BC¹⁰⁺ at a bond length of 5, lowest δ state: a moment bootstrap for the energy, and which identities to add

An electron moves around two fixed nuclei on the z axis: A, of charge 6, at z = −2.5, and B, of charge 5, at z = 2.5. Its distances are a from A and b from B. E is the lowest level with angular momentum 2 about the z axis. In atomic units, without the constant Coulomb energy between A and B,
  H = −∇²/2 + V, with V = −6/a − 5/b.
A large variational calculation gives E ≈ −2.98037 (computed), and the continuum for this symmetry starts at 0. The task is to prove a lower bound without a basis set.

The configurations are |a − b| ≤ 5 ≤ a + b. Let c = (a² + b² − 25)/(2ab), the cosine of the angle between the directions to A and B. The lowest state is unique and has no nodes beyond those that its symmetry forces, so it is χ times a function of a and b, where χ = (x + iy)². As ∇²χ = 0, ∇²(χf) = χΔf, where Δf = ∇²f + 2∇χ·∇f/χ. Then
  |∇a|² = 1, |∇b|² = 1, ∇a·∇b = c, Δa = 6/a, Δb = 6/b.

Let ψ be the lowest state, ⟨X⟩ the mean of X with weight |ψ|², and g = ∇ ln(ψ/χ). For any function f, ⟨f(H − E)⟩ = 0, which after integrating by parts reads
  ⟨f|g|²/2 + f(V − E) − Δf/4⟩ = 0.
For any vector field Y, integrating by parts gives
  ⟨Y·g + div Y/2⟩ = 0,
where div includes the weight |χ|², so that div(h∇v) = ∇h·∇v + hΔv. Here Y and ∇f must stay bounded near the charges, have no jumps, and grow at most like a power, so that no boundary term is left. The bootstrap keeps a few of these identities, forgets that they come from a wave function, and allows any probability distribution of the configuration and of g that satisfies them. The bound is the lowest energy of any allowed distribution. An identity that this distribution already satisfies can't improve it alone. One that it violates may not either, if other distributions tie with it. To prove a bound, add the identities with multipliers, so that f and Y become sums. Completing the square in g gives
  ⟨f(V − E) − Δf/4 + div Y/2 − |Y|²/(2f)⟩ ≤ 0, provided that f ≥ 0.
So if the function in these brackets is nowhere negative with E₀ in place of E, then (E − E₀)⟨f⟩ ≥ 0, and E ≥ E₀. “Proved” means that this was verified rigorously for all configurations by Bernstein subdivision. Proved bounds are rounded down, and the gaps and their percentages come from the bounds and E as printed. Limits are for ε → 0⁺, and a vanishing probability can still add to a mean that is large there. The distributions are rounded, so they meet even the kept identities only to within about 3% of their terms.

Each round scans a list of 28 simple identities for single additions, taking each f with its matching Y. It also looks for groups, by adding all the identities up to some degree and, if they gain, dropping the least useful in turn. It sets aside additions that gain too little, are numerically doubtful, or would bring more than 6 new identities or 17 in all. Of the rest it keeps the one with the largest estimate of ln(old gap/new gap)/(n + 1), even if another has a better bound. Here n is the number of identities added, and the gap is to the computed E. Any other additions shown are picked afterwards, and only if their bounds are worse and don't nearly tie. The tests on the distributions also come afterwards, and play no part in the choice.

Start with (1), (2) and (3):
  (1) f = 1: ⟨|g|²⟩/2 − 6⟨1/a⟩ − 5⟨1/b⟩ − E = 0.
  (2) Y = ∇a: ⟨∇a·g⟩ + 3⟨1/a⟩ = 0.
  (3) Y = ∇b: ⟨∇b·g⟩ + 3⟨1/b⟩ = 0.
With f = 1 and Y = 2∇a + 1.67∇b, E ≥ −6.8 is proved, which leaves a gap of 3.8 to the computed E.
The allowed distribution with the lowest energy is about this one (computed), which no wave function has:
  probability 1 at a = 2, b = 7 (on the axis, on the side of A), with g = −2∇a − 1.67∇b
  probability 1.1ε at a = 5 + ε, b = ε (at B), with g = −2∇a − 1.67∇b
  probability 0.72ε at a = ε, b = 5 + ε (at A), with g = −2∇a − 1.67∇b

Round 1. Some of the candidate identities, tested on this distribution with E = −6.8:
  (4) f = ab: ⟨ab|g|²⟩/2 − 3⟨a/b⟩/2 − 3⟨b/a⟩/2 − 5⟨a⟩ − 6⟨b⟩ − ⟨c⟩/2 − E⟨ab⟩ = 0.
    Here the left side is 94.3 − 8.7 − 10.7 − 10.0 − 42.0 − 0.5 + 95.2 ≈ 117.6.
  (5) Y = ab∇a: ⟨ab∇a·g⟩ + 7⟨b⟩/2 + ⟨ac⟩/2 = 0.
    Here the left side is −51.4 + 24.5 + 1.0 ≈ −25.9.
  (6) Y = ab∇b: ⟨ab∇b·g⟩ + 7⟨a⟩/2 + ⟨bc⟩/2 = 0.
    Here the left side is −51.4 + 7.0 + 3.5 ≈ −40.9.
  (7) f = b: ⟨b|g|²⟩/2 − 3⟨1/b⟩/2 − 5 − 6⟨b/a⟩ − E⟨b⟩ = 0.
    Here the left side is 47.1 − 1.9 − 5.0 − 42.6 + 47.6 ≈ 45.2.
  (8) Y = b∇a: ⟨b∇a·g⟩ + 3⟨b/a⟩ + ⟨c⟩/2 = 0.
    Here the left side is −25.7 + 21.3 + 0.5 ≈ −3.9.
  (9) Y = b∇b: ⟨b∇b·g⟩ + 7/2 = 0.
    Here the left side is −25.7 + 3.5 ≈ −22.2.
  (10) Y = a∇a: ⟨a∇a·g⟩ + 7/2 = 0.
    Here the left side is −7.34 + 3.50 ≈ −3.84.
  (11) Y = a∇b: ⟨a∇b·g⟩ + 3⟨a/b⟩ + ⟨c⟩/2 = 0.
    Here the left side is −7.3 + 17.4 + 0.5 ≈ 10.6.
  (12) f = a: ⟨a|g|²⟩/2 − 3⟨1/a⟩/2 − 6 − 5⟨a/b⟩ − E⟨a⟩ = 0.
    Here the left side is 13.5 − 1.8 − 6.0 − 28.9 + 13.6 ≈ −9.6.
Adding identities to those kept so far would give (computed):
  (4), (5) and (6): no gain (meaning under about 1% of what is left to gain)
  (7), (8) and (9): E ≥ −3.27
  (7), (8), (10) and (11): E ≥ −3.03
  (10), (11) and (12): E ≥ −3.33
Keep (7), (8), (10) and (11). Leaving one of them out would give, for example (computed):
  (7), (8) and (10) alone: E ≥ −3.41
  (7), (8) and (11) alone: E ≥ −3.68
With f = 1 + 0.736b and Y = (2.094 − 0.6a + 1.6b)∇a + (0.38 + 0.6a)∇b, E ≥ −3.032 is proved, which leaves a gap of 0.052.
The allowed distribution with the lowest energy is about this one (computed), which no wave function has:
  probability 0.728 at a = 1.48, b = 5.32 (on the side of A), with g = −1.98∇a − 0.26∇b
  probability 0.13 at a = 6.2, b = 2.1 (on the side of B), with g = −0.681∇a − 1.61∇b
  probability 0.09 at a = 1.1, b = 3.9 (between A and B, on the side of A), with g = −1.98∇a − 0.27∇b
  probability 0.052 at a = 4.25, b = 0.75 (between A and B, on the side of B), with g = −0.48∇a − 1.89∇b

Round 2. Some of the candidate identities, tested on this distribution with E = −3.032:
  (13) f = a²: ⟨a²|g|²⟩/2 − 7/2 − 5⟨a²/b⟩ − 6⟨a⟩ − E⟨a²⟩ = 0.
    Here the left side is 16.0 − 3.5 − 19.8 − 13.2 + 23.2 ≈ 2.7.
  (14) Y = a²∇a: ⟨a²∇a·g⟩ + 4⟨a⟩ = 0.
    Here the left side is −11.1 + 8.8 ≈ −2.3.
  (9) as above.
    Here the left side is −3.70 + 3.50 ≈ −0.20.
  (15) Y = a²∇b: ⟨a²∇b·g⟩ + 3⟨a²/b⟩ + ⟨ac⟩ = 0.
    Here the left side is −13.0 + 11.9 + 0.6 ≈ −0.5.
  (12) as above.
    Here the left side is 4.54 − 0.91 − 6.00 − 4.53 + 6.68 ≈ −0.22.
  (16) f = b²: ⟨b²|g|²⟩/2 − 7/2 − 6⟨b²/a⟩ − 5⟨b⟩ − E⟨b²⟩ = 0.
    Here the left side is 48.1 − 3.5 − 91.6 − 22.7 + 68.4 ≈ −1.3.
  (17) Y = b²∇a: ⟨b²∇a·g⟩ + 3⟨b²/a⟩ + ⟨bc⟩ = 0.
    Here the left side is −46.0 + 45.8 + 1.1 ≈ 0.9.
  (18) Y = b²∇b: ⟨b²∇b·g⟩ + 4⟨b⟩ = 0.
    Here the left side is −18.5 + 18.1 ≈ −0.4.
Adding identities to those kept so far would give (computed):
  (9): no gain
  (13), (14) and (15): E ≥ −2.998
  (12): E ≥ −3.026
  (16), (17) and (18): E ≥ −3.012
Keep (13), (14) and (15). Leaving one of them out would give, for example (computed):
  (13) and (14) alone: E ≥ −3.023
With f = 1 + 0.527b + 0.003a² and Y = (1.37 + 0.07a + 1.18b − 0.09a²)∇a + (0.617 + 0.06a + 0.09a²)∇b, E ≥ −2.9988 is proved, which leaves a gap of 0.018.
The allowed distribution with the lowest energy is about this one (computed), which no wave function has:
  probability 0.801 at a = 1.54, b = 4.95 (on the side of A), with g = −1.97∇a − 0.26∇b
  probability 0.11 at a = 5.3, b = 1.81 (on the side of B), with g = −0.662∇a − 1.7∇b
  probability 0.067 at a = 2.6, b = 7.6 (on the axis, on the side of A), with g = −1.97∇a − 0.27∇b
  probability 0.022 at a = 4.15, b = 0.85 (between A and B, on the side of B), with g = −0.743∇a − 1.61∇b
  probability 0.05ε at a = ε, b = 5 + ε (at A), with g = −2∇a − 0.17∇b

Round 3. Some of the candidate identities, tested on this distribution with E = −2.9988:
  (9) as above.
    Here the left side is −3.53 + 3.50 ≈ −0.03.
  (19) f = a²b: ⟨a²b|g|²⟩/2 − 3⟨a²/b⟩/2 − 7⟨b⟩/2 − 5⟨a²⟩ − 6⟨ab⟩ − ⟨ac⟩ − E⟨a²b⟩ = 0.
    Here the left side is 39.3 − 3.9 − 16.4 − 29.1 − 51.4 − 0.4 + 56.3 ≈ −5.6.
  (20) Y = a²b∇a: ⟨a²b∇a·g⟩ + 4⟨ab⟩ + ⟨a²c⟩/2 = 0.
    Here the left side is −33.1 + 34.3 + 0.7 ≈ 1.9.
  (12) as above.
    Here the left side is 4.17 − 0.93 − 6.00 − 3.51 + 6.24 ≈ −0.03.
  (21) Y = a²b∇b: ⟨a²b∇b·g⟩ + 7⟨a²⟩/2 + ⟨abc⟩ = 0.
    Here the left side is −23.4 + 20.4 + 2.3 ≈ −0.7.
  (17) as above.
    Here the left side is −48.4 + 46.7 + 1.0 ≈ −0.7.
Adding identities to those kept so far would give (computed):
  (9): no gain
  (12): E ≥ −2.9949
  (19), (20) and (21): E ≥ −2.9876
  (17): E ≥ −2.9976
Keep (19), (20) and (21). Leaving one of them out would give, for example (computed):
  (19) and (20) alone: no gain
  (19) and (21) alone: no gain
With f = 1 + 0.117b − 0.0002a² + 0.0008a²b and Y = (1.671 − 0.009a + 0.3b − 0.073a² + 0.013a²b)∇a + (0.1985 + 0.093a + 0.07a² − 0.013a²b)∇b, E ≥ −2.9879 is proved, which leaves a gap of 0.0075.
The allowed distribution with the lowest energy is about this one (computed), which no wave function has:
  probability 0.665 at a = 1.83, b = 5.24 (on the side of A), with g = −1.97∇a − 0.23∇b
  probability 0.13 at a = 1.1, b = 3.9 (between A and B, on the side of A), with g = −1.92∇a − 0.22∇b
  probability 0.086 at a = 0.65, b = 5.65 (on the axis, on the side of A), with g = −2.02∇a − 0.15∇b
  probability 0.06 at a = 3.02, b = 5.69 (on the side of A), with g = −1.97∇a − 0.26∇b
  probability 0.05 at a = 5.27, b = 1.86 (on the side of B), with g = −0.659∇a − 1.56∇b
  probability 0.009 at a = 4.2, b = 0.8 (between A and B, on the side of B), with g = −0.698∇a − 1.49∇b

Round 4. Some of the candidate identities, tested on this distribution with E = −2.9879:
  (6) as above.
    Here the left side is −7.14 + 6.64 + 0.61 ≈ 0.11.
  (12) as above.
    Here the left side is 3.78 − 0.97 − 6.00 − 2.50 + 5.67 ≈ −0.02.
  (9) as above.
    Here the left side is −3.65 + 3.50 ≈ −0.15.
  (18) as above.
    Here the left side is −20.3 + 19.7 ≈ −0.6.
  (5) as above.
    Here the left side is −17.3 + 17.2 + 0.2 ≈ 0.1.
Adding identities to those kept so far would give (computed):
  (6): E ≥ −2.9874
  (12): E ≥ −2.9872
  (5), (6), (9) and (18): E ≥ −2.9847
Keep (5), (6), (9) and (18). Leaving one of them out would give, for example (computed):
  (5), (9) and (18) alone: E ≥ −2.9868
  (6), (9) and (18) alone: E ≥ −2.9853
With f = 1 + 0.05904b + 0.0042a² + 0.0015a²b and Y = (1.7776 + 0.108a + 0.163b − 0.098a² − 0.02ab + 0.021a²b)∇a + (0.3534 − 0.141a − 0.058b + 0.12a² + 0.05ab + 0.0017b² − 0.024a²b)∇b, E ≥ −2.9849 is proved, which leaves a gap of 0.0045.

With 17 identities, the gap is 0.12% of the first one, and 0.15% of the binding energy.